Three charges in a plane, odd under reflection: a lower bound from the local energy, built term by term

Particles 1, 2 and 3 move in the xy plane with masses 1, 4 and 0.5 and charges −1, −1 and 2, and their centre of mass is at rest. The distances of 1 and 2 from 3 are a and b, and from each other u. Throughout, ∇² stands for Σ∇ᵢ²/mᵢ and ∇f·∇g for Σ∇ᵢf·∇ᵢg/mᵢ, summed over the moving particles. E is the lowest level with orbital angular momentum 0 whose spatial wave function is odd under y → −y. In units with ħ = 1, in which the Coulomb energy of unit charges at unit distance is 1,
  H = −∇²/2 + V, with V = −2/a − 2/b + 1/u.
A large variational calculation gives E ≈ −0.53735 (computed), and the continuum for this symmetry starts at −32/81 (the symmetry rules out s orbitals). The task is to prove a lower bound without a basis set.

The configurations are |a − b| ≤ u ≤ a + b. The cosines of the triangle's angles at 1, 2 and 3 are c₁ = (a² + u² − b²)/(2au), c₂ = (b² + u² − a²)/(2bu) and c = (a² + b² − u²)/(2ab). The Cartesian coordinates x₁, y₁, x₂, y₂ are measured from 3. The lowest state is unique and has no nodes beyond those that its symmetry forces, so it is χ times a function of a, b and u, where χ = x₁y₂ − y₁x₂. As ∇²χ = 0, ∇²(χf) = χΔf, where Δf = ∇²f + 2∇χ·∇f/χ. Then
  |∇a|² = 3, |∇b|² = 9/4, |∇u|² = 5/4, ∇a·∇b = 2c, ∇a·∇u = c₁, ∇b·∇u = c₂/4, Δa = 9/a, Δb = 27/(4b), Δu = 15/(4u).

The local energy of φ = χ exp(−S) is
  W = Hφ/φ = V + ΔS/2 − |∇S|²/2.
For any state ψ of this form, integration by parts gives ⟨ψ|H − W|ψ⟩ = ∫|∇ψ − ψ∇φ/φ|²/2 ≥ 0, so E ≥ inf W (Barta's inequality). Here S must be finite inside the region. It may have cusps, but no kink across a surface, which would add a delta function to W. W is concave in the coefficients of S, so optimizing them is a convex problem with one constraint for each configuration, and only a few constraints are active. Adding a multiple of f to S changes W at the rate Δf/2 − ∇S·∇f. It can raise the best bound by at most its coefficient times the sum of these rates, weighted by the active constraints' Lagrange multipliers. Limits are for ε → 0⁺. Where W diverges, the constraint is that its leading coefficient is not negative, and the rates are those of that coefficient. The rates use the printed coefficients. Multipliers and optimized values are only computed. The multipliers add up to 1, apart from those where W diverges, and negligible ones are left out. “Proved” means that W ≥ the bound, with its denominators cleared, was verified rigorously for all configurations by Bernstein subdivision. Proved bounds are rounded down, and the gaps and their percentages come from the bounds and E as printed.

Start with S = αa + βb + γu, for which
  W = (9α − 4)/(2a) + (27β − 16)/(8b) + (15γ + 8)/(8u) − 3α²/2 − 9β²/8 − 5γ²/8 − 2αβc − αγc₁ − βγc₂/4.
With γ = 0, β = 0.6 and α = 0.45, E ≥ −1.25 is proved, which leaves a gap of 0.71 to the computed E.
At the optimum, the active constraints are:
  (1) a = 1/ε + 5, b = 5, u = 1/ε (particle 1 far away, in line on the same side of 3): W → −3α²/2 − 2αβ − αγ − 9β²/8 + βγ/4 − 5γ²/8 + 27β/40 − 2/5, multiplier 0.5
  (2) a = 5, b = 1/ε + 5, u = 1/ε (particle 2 far away, in line on the same side of 3): W → −3α²/2 − 2αβ + αγ − 9β²/8 − βγ/4 − 5γ²/8 + 9α/10 − 2/5, multiplier 0.5
  (3) a = 5 + ε, b = ε, u = 5 (particle 2 at 3, in line on the same side of 3): εW → 27β/8 − 2, multiplier 0.56
  (4) a = ε, b = 5 + ε, u = 5 (particle 1 at 3, in line on the same side of 3): εW → 9α/2 − 2, multiplier 0.46
Constraint (1) lies on a = 1/ε + ℓ, b = ℓ, u = 1/ε for some ℓ, where
  W → (27β − 16)/(8ℓ) − 3(α + 2β/3 + γ/3)²/2 − 11(β − γ)²/24.

Each new term comes from a scan of simple ones, with constants sized from the variational wave function. Every candidate in turn is added, with all the coefficients roughly optimized, and one is picked by how much of the gap it closes, with a penalty for a long Δf. The other candidates shown are sampled afterwards, favouring those that gain, but leaving out any that beat it or nearly tie. Pairs of the candidates shown are tried too, though some may be skipped. A pair is kept only if it looks clearly better than those tried that include the term picked and have no tiny coefficient. The search also tries dropping a term that it added earlier, or changing any constant in it. These tries are reported only when they are adopted.

Round 1. About 180 candidates are tried for a term δf, including these:
  f = bu/(30 + b + u)², Δf = 15b/(4u(30 + b + u)²) + 27u/(4b(30 + b + u)²) + c₂/(2(30 + b + u)²) − b(25 + 2c₂)/(2(30 + b + u)³) − u(45 + 2c₂)/(2(30 + b + u)³) + 3bu(7 + c₂)/(30 + b + u)⁴.
  f = ln(3 + (b − u)²), Δf = 27(b − u)/(2b(3 + (b − u)²)) − 15(b − u)/(2u(3 + (b − u)²)) + (7 − c₂)/(3 + (b − u)²) + 2(b − u)²(c₂ − 7)/(3 + (b − u)²)².
  f = ab/(3 + a + b), Δf = 27a/(4b(3 + a + b)) + 9b/(a(3 + a + b)) + 4c/(3 + a + b) − a(45 + 16c)/(4(3 + a + b)²) − b(15 + 4c)/(3 + a + b)² + ab(21 + 16c)/(2(3 + a + b)³).
  f = a²/(b + u), Δf = 24/(b + u) − 27a²/(4b(b + u)²) − 15a²/(4u(b + u)²) − 4a(2c + c₁)/(b + u)² + a²(7 + c₂)/(b + u)³.
Two more from the sample are left out, because their weighted sums of rates are unreliable.
With all the coefficients optimized again:
  f | rates at (1), (2), (3), (4) | weighted sum | best δ | bound
  bu/(30 + b + u)² | 0, 0, 0.014, 0 | 0.0078 | no gain (meaning under about 1% of what is left to gain)
  ln(3 + (b − u)²) | 0, −0.99, −1.2, 0 | −1.2 | no gain
  ab/(3 + a + b) | −1.6, −1.7, 2.1, 2.8 | 0.81 | no gain
  a²/(b + u) | −3.2, 0, −3.4, 0 | −3.5 | −0.098 | −1.03
Keep a²/(b + u), so that S = αa + βb + γu + δa²/(b + u).
With δ = −0.1, γ = 0.4, β = 0.52 and α = 0.45, E ≥ −1.05 is proved, which leaves a gap of 0.51.
At the optimum, the active constraints are:
  (1) a = 1/ε, b = 1/ε² + 1/ε, u = 1/ε² (both far away, in line on the same side of 3): W → −3α²/2 − 2αβ + αγ − 9β²/8 − βγ/4 − 5γ²/8, multiplier 1
  (2) a = ε, b = 5 + ε, u = 5 (particle 1 at 3, in line on the same side of 3): εW → 9α/2 − 2, multiplier 0.33
  (3) a = ε, b = 0.173ε, u = 1.173ε (both at 3, in line on opposite sides of 3): the coefficient of 1/ε in W, multiplier 0.11

Round 2. About 180 candidates are tried for a term ηf, including these:
  f = ln(3 + a + u), Δf = 9/(a(3 + a + u)) + 15/(4u(3 + a + u)) − (17 + 8c₁)/(4(3 + a + u)²).
  f = a²/(50 + a + b + u), Δf = 24/(50 + a + b + u) − 27a²/(4b(50 + a + b + u)²) − 15a²/(4u(50 + a + b + u)²) − a(21 + 8c + 4c₁)/(50 + a + b + u)² + a²(13 + 8c + 4c₁ + c₂)/(50 + a + b + u)³.
  f = ln(10 + b), Δf = 27/(4b(10 + b)) − 9/(4(10 + b)²).
  f = a/(10 + b + u), Δf = 9/(a(10 + b + u)) − 2(2c + c₁)/(10 + b + u)² − 27a/(4b(10 + b + u)²) − 15a/(4u(10 + b + u)²) + a(7 + c₂)/(10 + b + u)³.
  f = ln(2 + a − b + u), Δf = 9/(a(2 + a − b + u)) − 27/(4b(2 + a − b + u)) + 15/(4u(2 + a − b + u)) − (13 − 8c + 4c₁ − c₂)/(2(2 + a − b + u)²).
With all the coefficients optimized again:
  f | rates at (1), (2), (3) | weighted sum | best η | bound
  ln(3 + a + u) | 0, 0.56, 2.0 | 0.40 | 2.2 | −0.87
  a²/(50 + a + b + u) | 0, 0, 0 | 0 | no gain
  ln(10 + b) | 0, 0, 2.0 | 0.22 | 5.3 | −0.66
  a/(10 + b + u) | 0, 0.23, 0.45 | 0.13 | 4.3 | −0.89
  ln(2 + a − b + u) | 0, 2.25, −6.71 | 0.0044 | no gain
Keep ln(10 + b), so that S = αa + βb + γu + δa²/(b + u) + η ln(10 + b).
With η = 5, δ = −0.2, γ = 0.2, β = 0.071 and α = 0.497, E ≥ −0.661 is proved, which leaves a gap of 0.12.
At the optimum, the active constraints are:
  (1) a = 5.3, b = 2.2, u = 5.1 (73° apart as seen from 3): multiplier 0.75
  (2) a = 1.3, b = 5.1, u = 3.8 (in line on the same side of 3): multiplier 0.19
  (3) a = 1/ε + 3, b = 3, u = 1/ε (particle 1 far away, in line on the same side of 3): multiplier 0.06
  (4) a = ε, b = 0.54ε, u = 1.54ε (both at 3, in line on opposite sides of 3): the coefficient of 1/ε in W, multiplier 0.03

Round 3. About 180 candidates are tried for a term ζf, including these:
  f = (b − u)²/(3 + b + u), Δf = 27(b − u)/(2b(3 + b + u)) − 15(b − u)/(2u(3 + b + u)) + (7 − c₂)/(3 + b + u) − 27(b − u)²/(4b(3 + b + u)²) − 15(b − u)²/(4u(3 + b + u)²) − 4(b − u)/(3 + b + u)² + (7 + c₂)(b − u)²/(3 + b + u)³.
  f = ln(10 + a − b + u), Δf = 9/(a(10 + a − b + u)) − 27/(4b(10 + a − b + u)) + 15/(4u(10 + a − b + u)) − (13 − 8c + 4c₁ − c₂)/(2(10 + a − b + u)²).
  f = (a − b)²/(10 + a + b), Δf = 18(a − b)/(a(10 + a + b)) − 27(a − b)/(2b(10 + a + b)) + (21 − 16c)/(2(10 + a + b)) − 9(a − b)²/(a(10 + a + b)²) − 27(a − b)²/(4b(10 + a + b)²) − 3(a − b)/(10 + a + b)² + (21 + 16c)(a − b)²/(2(10 + a + b)³).
  f = (a − b)²/(3 + a + b), Δf = 18(a − b)/(a(3 + a + b)) − 27(a − b)/(2b(3 + a + b)) + (21 − 16c)/(2(3 + a + b)) − 9(a − b)²/(a(3 + a + b)²) − 27(a − b)²/(4b(3 + a + b)²) − 3(a − b)/(3 + a + b)² + (21 + 16c)(a − b)²/(2(3 + a + b)³).
With all the coefficients optimized again:
  f | rates at (1), (2), (3), (4) | weighted sum | best ζ | bound
  (b − u)²/(3 + b + u) | 0.26, −0.14, 0.90, 0 | 0.22 | 0.027 | −0.654
  ln(10 + a − b + u) | −0.049, 0.33, 0, −0.053 | 0.024 | 2.0 | −0.633
  (a − b)²/(10 + a + b) | 0.068, −1.2, −0.67, 0 | −0.22 | −0.027 | −0.654
  (a − b)²/(3 + a + b) | 0.14, −1.9, −0.67, 0 | −0.30 | −0.020 | −0.654
Keep ln(10 + a − b + u), so that S = αa + βb + γu + δa²/(b + u) + η ln(10 + b) + ζ ln(10 + a − b + u).
With ζ = 2, η = 4, δ = −0.11, γ = 0.06, β = 0.33 and α = 0.263, E ≥ −0.636 is proved, which leaves a gap of 0.099.
At the optimum, the active constraints are:
  (1) a = 5.11, b = 2.44, u = 4.63 (65° apart as seen from 3): multiplier 0.83
  (2) a = 1.32, b = 5.36, u = 4.72 (55° apart as seen from 3): multiplier 0.17
  (3) a = ε, b = 0.26ε, u = 1.26ε (both at 3, in line on opposite sides of 3): the coefficient of 1/ε in W, multiplier 0.019

Round 4. About 170 candidates are tried for a term κf, including these:
  f = b²/(10 + a + u)², Δf = 18/(10 + a + u)² − 18b²/(a(10 + a + u)³) − 15b²/(2u(10 + a + u)³) − 2b(8c + c₂)/(10 + a + u)³ + 3b²(17 + 8c₁)/(2(10 + a + u)⁴).
  f = ln(20 + a² + b²), Δf = (840 + 22a² + 25b² + 8u²)/(20 + a² + b²)².
  f = (u − a)/(10 + b), Δf = −9/(a(10 + b)) + 15/(4u(10 + b)) − 27(u − a)/(4b(10 + b)²) + (8c − c₂)/(2(10 + b)²) + 9(u − a)/(2(10 + b)³).
  f = (b − u)²/(20 + a)², Δf = 27(b − u)/(2b(20 + a)²) − 15(b − u)/(2u(20 + a)²) + (7 − c₂)/(20 + a)² − 18(b − u)²/(a(20 + a)³) + 8(b − u)(c₁ − 2c)/(20 + a)³ + 18(b − u)²/(20 + a)⁴.
  f = bu/(3 + b + u), Δf = 15b/(4u(3 + b + u)) + 27u/(4b(3 + b + u)) + c₂/(2(3 + b + u)) − b(25 + 2c₂)/(4(3 + b + u)²) − u(45 + 2c₂)/(4(3 + b + u)²) + bu(7 + c₂)/(3 + b + u)³.
  f = (a − b)/(20 + u), Δf = 9/(a(20 + u)) − 27/(4b(20 + u)) − 15(a − b)/(4u(20 + u)²) + (c₂ − 4c₁)/(2(20 + u)²) + 5(a − b)/(2(20 + u)³).
  f = a/(3 + b + u), Δf = 9/(a(3 + b + u)) − 2(2c + c₁)/(3 + b + u)² − 27a/(4b(3 + b + u)²) − 15a/(4u(3 + b + u)²) + a(7 + c₂)/(3 + b + u)³.
With all the coefficients optimized again:
  f | rates at (1), (2), (3) | weighted sum | best κ | bound
  b²/(10 + a + u)² | 0.0045, −0.055, 0 | −0.0056 | −1.6 | −0.627
  ln(20 + a² + b²) | −0.092, −0.048, 0 | −0.085 | −0.11 | −0.626
  (u − a)/(10 + b) | 0.037, −0.088, −0.30 | 0.010 | 0.64 | −0.628
  (b − u)²/(20 + a)² | 0.0063, 0.0033, 0 | 0.0058 | 6.9 | −0.606
  bu/(3 + b + u) | −0.15, −0.19, 0 | −0.16 | −0.43 | −0.607
  (a − b)/(20 + u) | −0.0149, 0.107, −0.424 | −0.0022 | −2.5 | −0.629
  a/(3 + b + u) | −0.036, 0.14, 1.5 | 0.022 | 0.18 | −0.631
Keep (b − u)²/(20 + a)², so that S = αa + βb + γu + δa²/(b + u) + η ln(10 + b) + ζ ln(10 + a − b + u) + κ(b − u)²/(20 + a)².
With κ = 7, ζ = 3.4, η = 5, δ = −0.07, γ = −0.06, β = 0.367 and α = 0.133, E ≥ −0.608 is proved, which leaves a gap of 0.071.
At the optimum, the active constraints are:
  (1) a = 4.28, b = 1.83, u = 4.07 (71° apart as seen from 3): multiplier 0.67
  (2) a = 3.1, b = 8.2, u = 6.1 (39° apart as seen from 3): multiplier 0.28
  (3) a = 0.8, b = 1/ε, u = 1/ε + 0.8 (particle 2 far away, in line on opposite sides of 3): multiplier 0.05
Constraint (3) lies on a = ℓ, b = 1/ε, u = 1/ε + ℓ for some ℓ, where
  W → (9α − 4)/(2ℓ) − 11(β + γ)²/24 + 9ζ/(2ℓ(10 + 2ℓ)) − 6ζ/(10 + 2ℓ)² + 3κ/(20 + ℓ)² − 21κℓ/(20 + ℓ)³ + 9κℓ²/(20 + ℓ)⁴ − 3(α − 2β/3 + γ/3 + 2ζ/(10 + 2ℓ) + 2κℓ/(20 + ℓ)² − 2κℓ²/(20 + ℓ)³)²/2.

Round 5. About 170 candidates are tried for a term νf, including these:
  f = bu/(b + u), Δf = −(2a²bu − 15b⁴ − 7b³u − 11bu³ − 27u⁴)/(4bu(b + u)³).
  f = (u − a)²/(3 + a + u)², Δf = −18(u − a)/(a(3 + a + u)²) + 15(u − a)/(2u(3 + a + u)²) + (17 − 8c₁)/(2(3 + a + u)²) − 18(u − a)²/(a(3 + a + u)³) − 15(u − a)²/(2u(3 + a + u)³) + 14(u − a)/(3 + a + u)³ + 3(17 + 8c₁)(u − a)²/(2(3 + a + u)⁴).
  f = b²/(a + u), Δf = 18/(a + u) − 9b²/(a(a + u)²) − 15b²/(4u(a + u)²) − b(8c + c₂)/(a + u)² + b²(17 + 8c₁)/(2(a + u)³).
  f = abu/(10 + a + b + u)².
  f = ln(100 + u²), Δf = 10/(100 + u²) − 5u²/(100 + u²)².
  f = (b − u)/(20 + a), Δf = 27/(4b(20 + a)) − 15/(4u(20 + a)) − 9(b − u)/(a(20 + a)²) + 2(c₁ − 2c)/(20 + a)² + 6(b − u)/(20 + a)³.
  f = ln(3 + (b − u)²).
With all the coefficients optimized again:
  f | rates at (1), (2), (3) | weighted sum | best ν | bound
  bu/(b + u) | −0.011, −0.20, −0.021 | −0.064 | −0.064 | −0.604
  (u − a)²/(3 + a + u)² | 0.017, 0.071, 0 | 0.031 | 0.10 | −0.603
  b²/(a + u) | 0.46, −1.8, −2.1 | −0.30 | −0.039 | −0.596
  abu/(10 + a + b + u)² | 0.0029, −0.036, 1.0 | 0.042 | 0.14 | −0.601
  ln(100 + u²) | 0.0035, 0.021, 0 | 0.0082 | 2.6 | −0.590
  (b − u)/(20 + a) | 0.0184, −0.0602, 0.0836 | −0.00035 | no gain
  ln(3 + (b − u)²) | −0.37, −0.84, −0.098 | −0.49 | −0.017 | −0.600
Keep ln(100 + u²), so that S = αa + βb + γu + δa²/(b + u) + η ln(10 + b) + ζ ln(10 + a − b + u) + κ(b − u)²/(20 + a)² + ν ln(100 + u²).
With ν = 2.5, κ = 6.5, ζ = 3, η = 5.4, δ = −0.08, γ = −0.23, β = 0.303 and α = 0.16, E ≥ −0.592 is proved, which leaves a gap of 0.055.

In all, S = 0.16a + 0.303b − 0.23u − 0.08a²/(b + u) + 5.4 ln(10 + b) + 3 ln(10 + a − b + u) + 6.5(b − u)²/(20 + a)² + 2.5 ln(100 + u²)
gives E ≥ −0.592. The gap is 7.7% of the first one, and 38% of the binding energy. Optimized, all the terms give −0.590, and leaving out one that was added earlier would give:
  without a²/(b + u): −0.734
  without ln(10 + b): −1.03
  without ln(10 + a − b + u): −0.656
  without (b − u)²/(20 + a)²: −0.624